# Squares that vanish on the high-spin state: one C–N σ and one π bond of glycolonitrile

Glycolonitrile (C₂H₃NO, SMILES OCC#N, with its heavy atoms numbered from the left). Bond lengths in Å: C3–N 1.14. We keep 4 electrons in 4 localized RHF/6-31G orbitals, and freeze the other 26. Filled in the mean field: 1 = σ(C3–N), 2 = π(C3–N). Empty: 3 = π*(C3–N), 4 = σ*(C3–N).

H = Σ h_pq E_pq + ½ Σ (pq|rs) (E_pq E_rs − δ_qr E_ps), where E_pq = a†_p↑ a_q↑ + a†_p↓ a_q↓. It is defined by these rounded integrals, in units of 5 millihartree, with h_pq = h_qp and (pq|rs) = (qp|rs) = (rs|pq). Any others are zero.
h11 = −641, h22 = −425, h33 = −350, h44 = −270, h13 = 1, h14 = 23, h23 = 19, h34 = −1
(11|11) = 171, (11|22) = 118, (11|33) = 118, (11|44) = 153, (22|22) = 104, (22|33) = 106, (22|44) = 114, (33|33) = 113, (33|44) = 118, (44|44) = 148
(12|12) = 16, (13|13) = 7, (14|14) = 31, (23|23) = 32, (24|24) = 7, (34|34) = 10
(11|14) = −11, (11|23) = −7, (22|14) = −6, (22|23) = −6, (33|14) = −5, (33|23) = −5, (44|14) = −10, (44|23) = −6
(12|13) = −1, (12|34) = 12, (13|24) = 6, (13|34) = −1, (14|23) = 24

Proved bounds are rounded outwards. Means, estimates and other approximate numbers below are rounded one at a time, so a list of them can miss its exact total in the last digit, and one that shows as zero may just be small.

The determinant |↑↑↑↑⟩, with every spin up, is the only one with its spin, so it is an exact eigenstate. Its energy is E₀ = −641 − 425 − 350 − 270 + 118 + 118 + 153 + 106 + 114 + 118 − 16 − 7 − 31 − 32 − 7 − 10 = −1062. Is it the lowest state of 4 electrons, and by how much? The aim is to decide that by writing H − E₀ as a sum of squares |A|² = A†A with nothing left over.

Let E be the lowest energy. Diagonalizing in floating point puts it below E₀, so first prove that.

## A trial state

H is small enough to diagonalize numerically, so we use the ground state and its energy to choose a short trial state, allowing up to seven configurations and 26 determinants in all. For an upper bound, mix these configurations, where |2200⟩ means a†_1↑ a†_1↓ a†_2↑ a†_2↓ acting on the vacuum, and so on:
φ1 = |2200⟩
φ2 = |2020⟩
The determinant |2200⟩ has the energy −2·641 − 2·425 + 171 + 104 + 4·118 − 2·16 = −1417. By the Slater–Condon rules, the lower triangle of ⟨φi|H + 1417|φj⟩ is
φ1: 0
φ2: 32, 177
Take ψ = 10 φ1 − 2 φ2. Then ⟨ψ|H + 1417|ψ⟩ = −572 and ⟨ψ|ψ⟩ = 104, so E ≤ −1417 − 572/104 ≤ −1422.50.

That is at least 360.5 below E₀, so the high-spin state isn't the ground state, and something must be left over. The same squares will then bound how much lower the other spins can be.

## Which squares can appear

The squares must add up to zero in this state, so each A must annihilate it. Write E12 for E_pq with p = 1 and q = 2, n1 = E11 and T12 = E12 + E21. The state has no singlet pair to remove and no room to add one, so P_pp = a_p↓ a_p↑ and P_pq = a_q↓ a_p↑ + a_p↓ a_q↑ annihilate it, and so do their adjoints. No electron can move either, so E_pq − δ_pq annihilates it too. Operators that remove a triplet pair don't, so the repulsion of triplet pairs has to be disposed of in some other way. Between the pairs pq and rs it is (pr|qs) − (ps|qr), with the lower triangle
12: 102
13: −6, 111
14: 0, 0, 122
23: 0, 0, 6, 74
24: 6, −12, 0, 0, 107
34: −18, 4, 0, 0, −6, 108

## Cancelling the triplet repulsion

Each electron has three partners, so for any symmetric matrix λ we may subtract λ(1) + λ(2) from the repulsion of every pair if we add 3 λ to h. The least-squares choice is λ = (v − tr v/6)/2, where v_pq = Σ_r ((pq|rr) − (pr|rq)) is the mean field. Rounded, it is
λ11 = 64, λ22 = 38, λ33 = 43, λ44 = 65, λ14 = −5, λ23 = −6

That leaves a much smaller triplet repulsion w,
12: 0
13: 0, 4
14: 0, 0, −7
23: 0, 0, 6, −7
24: 1, −12, 0, 0, 4
34: −18, −1, 0, 0, 0, 0
Take w_pq,rs to be antisymmetric in p, q and in r, s. Up to one-electron terms, this repulsion is ¼ Σ w_pq,rs (E_rp − δ_rp)†(E_qs − δ_qs), summed over all four indices, which is a quadratic form in operators that annihilate the state. Its lowest eigenvalue is at least −7.01, so it becomes a sum of squares when 7.01 Σ |E_pq − δ_pq|² is added. That sum is four times the number of singlet pairs, so 28.04 comes off the energy of every singlet pair. The one-electron terms, ¾ Σ w_pr,qr E_pq, are −2.25 n1 − 2.25 n2 − 2.25 n3 − 2.25 n4, and they join h.

What remains is H − E₀ ≥ Σ M_xy P_x†P_y + f. Between the pairs pq and rs, M is half of (pr|qs) + (ps|qr) for the shifted repulsion, less 28.04 on the diagonal for each P_pp and 14.02 for each P_pq, as those have the squared norm 2:
P11: 14.96
P22: 16, −0.04
P33: 7, 32, −1.04
P44: 31, 7, 10, −10.04
P12: 0, 0, 0, 0, 1.98
P13: 0, 0, 0, 0, −1, −5.02
P14: −6, 0, −1, −5, 0, 0, 13.48
P23: −1, 0, 1, 0, 0, 0, 9, 14.48
P24: 0, 0, 0, 0, −0.5, 18, 0, 0, −5.02
P34: 0, 0, 0, 0, 15, −0.5, 0, 0, 0, −4.02
The one-electron part f vanishes in the high-spin state. With its highest level taken as zero, it is
f = 756 − 374 n1 − 236 n2 − 146 n3 + T13 + 8 T14 + T23 − T34

## Paying for the one-electron part

Let N_s = Σ |P_pp|² + ½ Σ_{p<q} |P_pq|² count the singlet pairs. It equals (6 − S(S + 1))/2 for total spin S, and so does the same sum for the adjoints. Call the margin of a matrix the largest γ for which its quadratic form is still a sum of squares after subtracting γ N_s. It is the lowest eigenvalue between normalized pairs, which we round down and check exactly. M has the margin −46.06, but f favours pairing the electrons in its lowest eigenvectors, and has to be paid for first.

The squares of the adjoints supply one-electron terms. For different p, q and r,
P_pp P_pp† − P_pp† P_pp = 1 − n_p
P_pq P_pq† − P_pq† P_pq = 2 − n_p − n_q
P_pq P_pp† − P_pp† P_pq = −E_pq
P_rq P_rp† − P_rp† P_rq = −E_pq
So look for a symmetric Q with Σ Q_xy (P_y P_x† − P_x† P_y) = f, up to a multiple of the fixed number of electrons. Then what remains is Σ Q_xy P_y P_x† + Σ (M − Q)_xy P_x†P_y. The simplest solution pays for each level with its own P_pp, and for each hop with the P_pp of the lower of its two orbitals:
Q(P11, P11) = 374, Q(P22, P22) = 236, Q(P33, P33) = 146, Q(P11, P13) = −1, Q(P11, P14) = −8, Q(P22, P23) = −1, Q(P33, P34) = 1
Q has the margin −0.35 and M − Q has −363.69, so H − E₀ ≥ −364.04 N_s.

There are more unknowns than equations, so the other pairs can share the load. A numerical search for the largest total margin reaches about −183.92 (computed, not proved), and its rounded Q is
Q(P11, P11) = 197.6, Q(P22, P22) = 82.6, Q(P33, P33) = 0.2, Q(P44, P44) = 1.4, Q(P12, P12) = 93.3, Q(P13, P13) = 86, Q(P14, P14) = 0.2, Q(P23, P23) = 62.3, Q(P24, P24) = 0.9, Q(P34, P34) = 0.6, Q(P11, P22) = 15.2, Q(P11, P33) = 5.7, Q(P11, P44) = 16.3, Q(P11, P14) = −6.3, Q(P11, P23) = −1, Q(P22, P44) = 1.1, Q(P22, P12) = −0.1, Q(P22, P23) = 0.1, Q(P33, P44) = 0.5, Q(P33, P13) = −0.8, Q(P33, P14) = −0.2, Q(P33, P24) = −0.1, Q(P44, P14) = −0.5, Q(P12, P13) = −1, Q(P12, P23) = −0.2, Q(P12, P24) = −0.6, Q(P12, P34) = 7.6, Q(P13, P14) = 0.6, Q(P13, P24) = 8.9, Q(P13, P34) = −0.6, Q(P14, P24) = 0.1, Q(P23, P24) = 0.4, Q(P24, P34) = −0.1
Q has the margin −0.12 and M − Q has −184, so H − E₀ ≥ −184.12 N_s.

## Result

So it is proved that the ground state of this Hamiltonian lies between 360.5 and 552.36 below the high-spin state, and that each spin obeys the bound in the table.
The last column comes from diagonalizing in floating point, and isn't part of the proof.

| S | N_s | lower bound on its energy minus E₀ | computed |
| --- | --- | --- | --- |
| 1 | 2 | −368.24 | −303.06 |
| 0 | 3 | −552.36 | −364.86 |

# The same method for one C–N σ and one π bond of glycolonitrile with its C3–N bond stretched to 2.00 Å

Glycolonitrile (C₂H₃NO, SMILES OCC#N, with its heavy atoms numbered from the left), with its C3–N bond stretched from 1.14 to 2.00 Å. We keep 4 electrons in 4 localized RHF/6-31G orbitals, and freeze the other 26. Filled in the mean field: 1 = σ(C3–N), 2 = π(C3–N). Empty: 3 = π*(C3–N), 4 = σ*(C3–N).

H = Σ h_pq E_pq + ½ Σ (pq|rs) (E_pq E_rs − δ_qr E_ps), where E_pq = a†_p↑ a_q↑ + a†_p↓ a_q↓. It is defined by these rounded integrals, in units of 5 millihartree, with h_pq = h_qp and (pq|rs) = (qp|rs) = (rs|pq). Any others are zero.
h11 = −408, h22 = −317, h33 = −278, h44 = −282, h12 = −2, h13 = 2, h14 = −33, h23 = −29, h34 = 2
(11|11) = 113, (11|22) = 89, (11|33) = 81, (11|44) = 92, (22|22) = 84, (22|33) = 79, (22|44) = 78, (33|33) = 107, (33|44) = 105, (44|44) = 126
(12|12) = 12, (13|13) = 5, (14|14) = 23, (23|23) = 29, (24|24) = 4, (34|34) = 6
(11|12) = 1, (11|13) = −1, (11|14) = 17, (11|23) = 12, (11|34) = −1, (22|12) = 1, (22|14) = 10, (22|23) = 10, (22|34) = −1, (33|12) = −1, (33|14) = −12, (33|23) = −20, (33|34) = 1, (44|12) = −1, (44|14) = −16, (44|23) = −20, (44|24) = 1, (44|34) = 1
(12|13) = 6, (12|14) = 1, (12|23) = 2, (12|24) = 4, (12|34) = 5, (13|14) = −1, (13|23) = −1, (13|24) = 4, (14|23) = 21, (14|24) = −1, (14|34) = −1, (23|24) = −1, (23|34) = −2, (24|34) = −1

The determinant |↑↑↑↑⟩, with every spin up, is the only one with its spin, so it is an exact eigenstate. Its energy is E₀ = −408 − 317 − 278 − 282 + 89 + 81 + 92 + 79 + 78 + 105 − 12 − 5 − 23 − 29 − 4 − 6 = −840. Is it the lowest state of 4 electrons, and by how much? The aim is to decide that by writing H − E₀ as a sum of squares |A|² = A†A with nothing left over.

Let E be the lowest energy. Diagonalizing in floating point puts it below E₀, so first prove that.

## A trial state

H is small enough to diagonalize numerically, so we use the ground state and its energy to choose a short trial state, allowing up to seven configurations and 26 determinants in all. For an upper bound, mix these configurations, where |2↑↓0⟩ means a†_1↑ a†_1↓ a†_2↑ a†_3↓ acting on the vacuum, and so on:
φ1 = |2200⟩
φ2 = |2020⟩
φ3 = |↑↑↓↓⟩ − 2|↑↓↑↓⟩ + |↑↓↓↑⟩ + |↓↑↑↓⟩ − 2|↓↑↓↑⟩ + |↓↓↑↑⟩
φ4 = |2↑↓0⟩ − |2↓↑0⟩
φ5 = |↑02↓⟩ − |↓02↑⟩
The determinant |2200⟩ has the energy −2·408 − 2·317 + 113 + 84 + 4·89 − 2·12 = −921. By the Slater–Condon rules, the lower triangle of ⟨φi|H + 921|φj⟩ is
φ1: 0
φ2: 29, 83
φ3: 126, 96, 2232
φ4: −2, −62, −132, 108
φ5: 0, −80, −336, 76, 516
Take ψ = 20 φ1 − 8 φ2 − φ3 − 3 φ4 − φ5. Then ⟨ψ|H + 921|ψ⟩ = −8776 and ⟨ψ|ψ⟩ = 496, so E ≤ −921 − 8776/496 ≤ −938.69.

That is at least 98.69 below E₀, so the high-spin state isn't the ground state, and something must be left over.

## Which squares can appear

The state has no singlet pair to remove and no room to add one, so P_pp = a_p↓ a_p↑ and P_pq = a_q↓ a_p↑ + a_p↓ a_q↑ annihilate it, and so do their adjoints. Operators that remove a triplet pair don't, so the repulsion of triplet pairs has to be disposed of in some other way. Between the pairs pq and rs it is (pr|qs) − (ps|qr), with the lower triangle
12: 77
13: 6, 76
14: −1, 0, 69
23: 2, 0, 1, 50
24: −6, −16, 0, 0, 74
34: −17, 12, 1, −2, −19, 99

## Cancelling the triplet repulsion

Each electron has three partners, so for any symmetric matrix λ we may subtract λ(1) + λ(2) from the repulsion of every pair if we add 3 λ to h. The least-squares choice is λ = (v − tr v/6)/2, where v_pq = Σ_r ((pq|rr) − (pr|rq)) is the mean field. Rounded, it is
λ11 = 37, λ22 = 26, λ33 = 38, λ44 = 47, λ13 = −1, λ14 = −3, λ23 = −7, λ24 = 1

That leaves a much smaller triplet repulsion w,
12: 14
13: 13, 1
14: −2, 0, −15
23: 1, 0, 1, −14
24: −9, −16, 0, 0, 1
34: −17, 9, 2, −1, −12, 14
Up to one-electron terms, this repulsion is ¼ Σ w_pq,rs (E_rp − δ_rp)†(E_qs − δ_qs), summed over all four indices, which is a quadratic form in operators that annihilate the state. Its lowest eigenvalue is at least −8.27, so it becomes a sum of squares when 8.27 Σ |E_pq − δ_pq|² is added. That sum is four times the number of singlet pairs, so 33.08 comes off the energy of every singlet pair. The one-electron terms, ¾ Σ w_pr,qr E_pq, are 0.75 n2 + 0.75 n3 + 0.75 T13 + 0.75 T23 − 0.75 T24, and they join h.

What remains is H − E₀ ≥ Σ M_xy P_x†P_y + f. Between the pairs pq and rs, M is half of (pr|qs) + (ps|qr) for the shifted repulsion, less 33.08 on the diagonal for each P_pp and 16.54 for each P_pq, as those have the squared norm 2:
P11: 5.92
P22: 12, −1.08
P33: 5, 29, −2.08
P44: 23, 4, 6, −1.08
P12: 1, 1, −1, −1, 2.46
P13: 0, 2, 1, −1, 12.5, −11.04
P14: 20, 4, 0, −13, 0, −1, −1.04
P23: 6, 17, −13, −1, 1.5, −1, 4.5, 5.46
P24: 1, −1, −2, 0, 8.5, 13, −1, −1, −12.04
P34: −1, −1, 1, 1, 12.5, −4.5, 0, −1.5, −7, −3.54
The one-electron part f vanishes in the high-spin state. With its highest level taken as zero, it is
f = 275.5 − 156 n1 − 97.25 n2 − 22.25 n3 − 2 T12 − 0.25 T13 − 42 T14 − 49.25 T23 + 2.25 T24 + 2 T34

## Paying for the one-electron part

Let N_s = Σ |P_pp|² + ½ Σ_{p<q} |P_pq|² count the singlet pairs. It equals (6 − S(S + 1))/2 for total spin S, and so does the same sum for the adjoints. M has the margin −50.21, but f favours pairing the electrons in its lowest eigenvectors, and has to be paid for first.

The simplest solution pays for each level with its own P_pp, and for each hop with the P_pp of the lower of its two orbitals:
Q(P11, P11) = 156, Q(P22, P22) = 97.25, Q(P33, P33) = 22.25, Q(P11, P12) = 2, Q(P11, P13) = 0.25, Q(P11, P14) = 42, Q(P22, P23) = 49.25, Q(P22, P24) = −2.25, Q(P33, P34) = −2
Q has the margin −36.38 and M − Q has −163.51, so H − E₀ ≥ −199.89 N_s.

A numerical search for the largest total margin reaches about −84.59 (computed, not proved), and its rounded Q is
Q(P11, P11) = 88.85, Q(P22, P22) = 59.3, Q(P33, P33) = 0.4, Q(P44, P44) = 2.15, Q(P12, P12) = 43.8, Q(P13, P13) = 29.3, Q(P14, P14) = 20.8, Q(P23, P23) = 18.2, Q(P24, P24) = 2.7, Q(P34, P34) = 1.1, Q(P11, P22) = 12.2, Q(P11, P33) = 4.2, Q(P11, P44) = 12.2, Q(P11, P12) = 1.2, Q(P11, P13) = −0.15, Q(P11, P14) = 25, Q(P11, P23) = 6.9, Q(P11, P24) = 0.5, Q(P11, P34) = −0.7, Q(P22, P33) = 2.9, Q(P22, P44) = 1, Q(P22, P12) = 1.4, Q(P22, P13) = 1.3, Q(P22, P23) = 32.65, Q(P22, P24) = −1.05, Q(P22, P34) = −0.6, Q(P33, P44) = 0.4, Q(P33, P12) = −0.6, Q(P33, P23) = 1.6, Q(P33, P24) = −0.2, Q(P33, P34) = −0.1, Q(P44, P12) = −0.4, Q(P44, P13) = −0.5, Q(P44, P14) = 5.5, Q(P44, P23) = 0.6, Q(P44, P24) = −0.1, Q(P44, P34) = −0.2, Q(P12, P13) = 13.5, Q(P12, P14) = −0.8, Q(P12, P23) = 0.9, Q(P12, P24) = 9.3, Q(P12, P34) = 6.8, Q(P13, P14) = −0.9, Q(P13, P23) = −0.6, Q(P13, P24) = 7.1, Q(P13, P34) = 2.2, Q(P14, P34) = −0.5, Q(P23, P24) = −0.8, Q(P23, P34) = −0.3, Q(P24, P34) = 1.5
Q has the margin −0.15 and M − Q has −84.85, so H − E₀ ≥ −85 N_s.

## Result

So it is proved that the ground state of this Hamiltonian lies between 98.69 and 255 below the high-spin state, and that each spin obeys the bound in the table.
The last column comes from diagonalizing in floating point, and isn't part of the proof.

| S | N_s | lower bound on its energy minus E₀ | computed |
| --- | --- | --- | --- |
| 1 | 2 | −170 | −91.10 |
| 0 | 3 | −255 | −100.36 |

# The same method for 4 electrons in 4 orbitals of glycolonitrile with its C3–N bond stretched to 2.95 Å

Glycolonitrile (C₂H₃NO, SMILES OCC#N, with its heavy atoms numbered from the left), with its C3–N bond stretched from 1.14 to 2.95 Å. We keep 4 electrons in 4 localized RHF/6-31G orbitals, and freeze the other 26. Filled in the mean field: 1 = sp(C3), 2 = π(C3–N). Empty: 3 = π*(C3–N), 4 = p(N).

H = Σ h_pq E_pq + ½ Σ (pq|rs) (E_pq E_rs − δ_qr E_ps), where E_pq = a†_p↑ a_q↑ + a†_p↓ a_q↓. It is defined by these rounded integrals, in units of 5 millihartree, with h_pq = h_qp and (pq|rs) = (qp|rs) = (rs|pq). Any others are zero.
h11 = −373, h22 = −252, h33 = −273, h44 = −224, h12 = 2, h13 = 1, h14 = 6, h23 = −44, h24 = 1
(11|11) = 129, (11|22) = 65, (11|33) = 85, (11|44) = 43, (22|22) = 77, (22|33) = 76, (22|44) = 86, (33|33) = 85, (33|44) = 73, (44|44) = 146
(12|12) = 7, (13|13) = 12, (14|14) = 1, (23|23) = 40, (24|24) = 4, (34|34) = 3
(11|12) = 1, (11|14) = −7, (11|23) = 32, (22|13) = −1, (22|14) = 1, (22|23) = −12, (33|13) = −1, (33|14) = −2, (33|23) = 5, (44|13) = −1, (44|14) = 6, (44|23) = −42
(12|13) = 9, (12|34) = −1, (13|24) = −1, (13|34) = −1, (14|23) = −5, (24|34) = −3

The determinant |↑↑↑↑⟩, with every spin up, is the only one with its spin, so it is an exact eigenstate. Its energy is E₀ = −373 − 252 − 273 − 224 + 65 + 85 + 43 + 76 + 86 + 73 − 7 − 12 − 1 − 40 − 4 − 3 = −761. Is it the lowest state of 4 electrons, and by how much? The aim is to decide that by writing H − E₀ as a sum of squares |A|² = A†A with nothing left over.

Let E be the lowest energy. Diagonalizing in floating point puts it below E₀, so first prove that.

## A trial state

H is small enough to diagonalize numerically, so we use the ground state and its energy to choose a short trial state, allowing up to seven configurations and 26 determinants in all. For an upper bound, mix these configurations, where |2↑0↑⟩ means a†_1↑ a†_1↓ a†_2↑ a†_4↑ acting on the vacuum, and so on:
φ1 = |2↑0↑⟩
φ2 = |20↑↑⟩
The determinant |2↑0↑⟩ has the energy −2·373 − 252 − 224 + 129 + 2·65 + 2·43 + 86 − 7 − 1 − 4 = −803. By the Slater–Condon rules, the lower triangle of ⟨φi|H + 803|φj⟩ is
φ1: 0
φ2: −28, 2
Take ψ = 10 φ1 + 10 φ2. Then ⟨ψ|H + 803|ψ⟩ = −5400 and ⟨ψ|ψ⟩ = 200, so E ≤ −803 − 5400/200 ≤ −830.00.

That is at least 69 below E₀, so the high-spin state isn't the ground state, and something must be left over.

## Which squares can appear

The state has no singlet pair to remove and no room to add one, so P_pp = a_p↓ a_p↑ and P_pq = a_q↓ a_p↑ + a_p↓ a_q↑ annihilate it, and so do their adjoints. Operators that remove a triplet pair don't, so the repulsion of triplet pairs has to be disposed of in some other way. Between the pairs pq and rs it is (pr|qs) − (ps|qr), with the lower triangle
12: 58
13: 23, 73
14: 0, 0, 42
23: 1, 0, 0, 36
24: −1, 4, 0, 0, 82
34: 4, 1, −1, 0, −39, 70

## Cancelling the triplet repulsion

Each electron has three partners, so for any symmetric matrix λ we may subtract λ(1) + λ(2) from the repulsion of every pair if we add 3 λ to h. The least-squares choice is λ = (v − tr v/6)/2, where v_pq = Σ_r ((pq|rr) − (pr|rq)) is the mean field. Rounded, it is
λ11 = 26, λ22 = 28, λ33 = 29, λ44 = 37, λ13 = −1, λ23 = −8

That leaves a much smaller triplet repulsion w,
12: 4
13: 31, 18
14: 0, 0, −21
23: 0, 0, 0, −21
24: −1, 4, 0, 0, 17
34: 4, 1, 0, 0, −31, 4
Up to one-electron terms, this repulsion is ¼ Σ w_pq,rs (E_rp − δ_rp)†(E_qs − δ_qs), summed over all four indices, which is a quadratic form in operators that annihilate the state. Its lowest eigenvalue is at least −10.79, so it becomes a sum of squares when 10.79 Σ |E_pq − δ_pq|² is added. That sum is four times the number of singlet pairs, so 43.16 comes off the energy of every singlet pair. The one-electron terms, ¾ Σ w_pr,qr E_pq, are 0.75 n1 + 0.75 n3, and they join h.

What remains is H − E₀ ≥ Σ M_xy P_x†P_y + f. Between the pairs pq and rs, M is half of (pr|qs) + (ps|qr) for the shifted repulsion, less 43.16 on the diagonal for each P_pp and 21.58 for each P_pq, as those have the squared norm 2:
P11: 33.84
P22: 7, −22.16
P33: 12, 40, −16.16
P44: 1, 4, 3, 28.84
P12: 1, 0, 0, 0, −12.58
P13: 1, 0, 0, 0, 24.5, −0.58
P14: −7, 0, −1, 6, 0, 0, −31.08
P23: 9, −4, 13, −3, 0, 0, −1, 7.92
P24: 0, 0, 0, 0, 0.5, −3, 0, 0, −9.08
P34: 0, 0, 0, 0, −3, −1.5, 0, 0, −18.5, −16.58
The one-electron part f vanishes in the high-spin state. With its highest level taken as zero, it is
f = 308.5 − 181.25 n1 − 55 n2 − 72.25 n3 + 2 T12 − 2 T13 + 6 T14 − 68 T23 + T24

## Paying for the one-electron part

Let N_s = Σ |P_pp|² + ½ Σ_{p<q} |P_pq|² count the singlet pairs. It equals (6 − S(S + 1))/2 for total spin S, and so does the same sum for the adjoints. M has the margin −64.58, but f favours pairing the electrons in its lowest eigenvectors, and has to be paid for first.

The simplest solution pays for each level with its own P_pp, and for each hop with the P_pp of the lower of its two orbitals:
Q(P11, P11) = 181.25, Q(P22, P22) = 55, Q(P33, P33) = 72.25, Q(P11, P12) = −2, Q(P11, P13) = 2, Q(P11, P14) = −6, Q(P22, P24) = −1, Q(P33, P23) = 68
Q has the margin −66.61 and M − Q has −159.6, so H − E₀ ≥ −226.21 N_s.

A numerical search for the largest total margin reaches about −82.75 (computed, not proved), and its rounded Q is
Q(P11, P11) = 116.6, Q(P22, P22) = 18.85, Q(P33, P33) = 23.9, Q(P44, P44) = 2.35, Q(P12, P12) = 27.6, Q(P13, P13) = 39.8, Q(P14, P14) = 10.2, Q(P23, P23) = 21.3, Q(P24, P24) = 0.2, Q(P34, P34) = 0.2, Q(P11, P22) = 6.9, Q(P11, P33) = 11.6, Q(P11, P44) = 0.8, Q(P11, P12) = 0.8, Q(P11, P13) = 1.1, Q(P11, P14) = −7, Q(P11, P23) = 9, Q(P22, P33) = 21.1, Q(P22, P44) = 0.1, Q(P22, P12) = −1.2, Q(P22, P14) = −0.3, Q(P22, P23) = 19.9, Q(P22, P24) = −0.2, Q(P22, P34) = −0.1, Q(P33, P12) = 0.1, Q(P33, P13) = 0.5, Q(P33, P14) = −0.9, Q(P33, P23) = 22.5, Q(P33, P24) = −0.1, Q(P33, P34) = −0.2, Q(P44, P14) = 4.7, Q(P44, P24) = −0.6, Q(P44, P34) = 0.2, Q(P12, P13) = 25.5, Q(P12, P14) = −0.1, Q(P12, P24) = −1.3, Q(P12, P34) = −1.8, Q(P13, P14) = 0.1, Q(P13, P23) = −0.4, Q(P13, P24) = −1.7, Q(P13, P34) = −2.4, Q(P14, P23) = −0.7, Q(P14, P24) = −1.2, Q(P14, P34) = 0.4, Q(P23, P24) = −0.1, Q(P23, P34) = −0.1, Q(P24, P34) = 0.1
Q has the margin −0.18 and M − Q has −82.87, so H − E₀ ≥ −83.05 N_s.

## Result

So it is proved that the ground state of this Hamiltonian lies between 69 and 249.15 below the high-spin state, and that each spin obeys the bound in the table.
The last column comes from diagonalizing in floating point, and isn't part of the proof.

| S | N_s | lower bound on its energy minus E₀ | computed |
| --- | --- | --- | --- |
| 1 | 2 | −166.1 | −69.42 |
| 0 | 3 | −249.15 | −68.54 |